Particular solutions in a convex pentagon

The vertices are A(0, 0), B(2, 0), C(3, 2), D(2, 2) and E(0, 1), anticlockwise. Enclose the lowest eigenvalues of the continuum −∇² with hard walls.

Bounds are rounded outwards (lower ones down, upper ones up), and the relative error ε is rounded up.

In polar coordinates about a corner, with θ = 0 on the next side and continuous across the polygon, write [ν] = J_ν(2.41r) sin νθ. If ν is a multiple of 180°/angle, this vanishes on both adjacent sides. The sum u of the terms below solves −∇²u = 2.41²u exactly, and is fitted to be small on the walls. Every fit starts from an accurate finite-element estimate of the level.

corner | angle | terms | r, θ at (1.4, 0.8) | value there
A | 90° | −0.19[2] − 0.75[4] | 1.612, 29.7° | −0.237
B | 116.57° | 1.6[1.544] + 0.13[4.633] | 1.000, 63.4° | 0.820
C | 63.43° | −0.99[2.838] − 0.01[5.675] | 2.000, 36.9° | −0.352
D | 153.43° | 0.34[1.173] + 0.11[2.346] − 0.36[3.519] − 0.77[4.693] + 0.35[5.866] | 1.342, 36.9° | 0.046
E | 116.57° | 1.03[1.544] − 1.13[3.088] + 0.26[4.633] | 1.414, 81.9° | 0.724

side | u at its midpoint, corner by corner | proved bound on its size along the side
AB | 0.1398 − 0.2481 + 0.1033 = −0.0050 | 0.0091
BC | −0.1673 + 0.1479 + 0.0175 = −0.0019 | 0.0088
CD | 0.0449 − 0.0409 − 0.0044 = −0.0004 | 0.013
DE | 0.1285 + 0.0930 − 0.2172 = 0.0043 | 0.0081
EA | −0.0472 + 0.2712 − 0.2230 = 0.0010 | 0.0074

On the disc of radius 0.8 about (1.4, 0.8), the angular mean of u is 1.001 J₀(2.41r), whose square integrates to 1.001²π×0.8²(J₀² + J₁²), with J₀ = 0.266 and J₁ = 0.580 at the rim. So ‖u‖ ≥ 0.905. Then ε = (wall maximum)√area/‖u‖ ≤ 0.013√4/0.905 ≤ 0.029, and Moler–Payne puts a level between 2.41²/(1 ± ε), in [5.64, 5.99]. It is λ₁, since finite elements prove λ₂ ≥ 10.5. Longer sums, with the wavenumber refitted, give:

terms | relative error ε | lower | upper | time
16 | 0.029 | 5.65 | 6.00 | 0.1 s
24 | 0.0011 | 5.817 | 5.831 | 0.2 s
32 | 4.3×10⁻⁵ | 5.82368 | 5.82419 | 0.2 s
40 | 1.9×10⁻⁶ | 5.823925 | 5.823948 | 0.3 s
48 | 4.3×10⁻⁷ | 5.8239339 | 5.8239390 | 0.4 s

With one corner left out and all 32 terms placed at the others, ε is 0.014 without B (ν = 1.544), 0.014 without D (ν = 1.173), 0.0078 without E (ν = 1.544), 0.00011 without A (ν = 2) and 5.6×10⁻⁵ without C (ν = 2.838).

Higher levels are enclosed in the same way, and numbered by finite-element bounds on their neighbours.

level | the one before ≤ | the next ≥ | ε, 48 terms | enclosure
2 | 5.83 | 15.5 | 1.2×10⁻⁶ | 10.678093 to 10.678120
3 | 10.7 | 18.9 | 4.0×10⁻⁶ | 15.76157 to 15.76170
4 | 15.8 | 23.0 | 1.1×10⁻⁶ | 19.278002 to 19.278045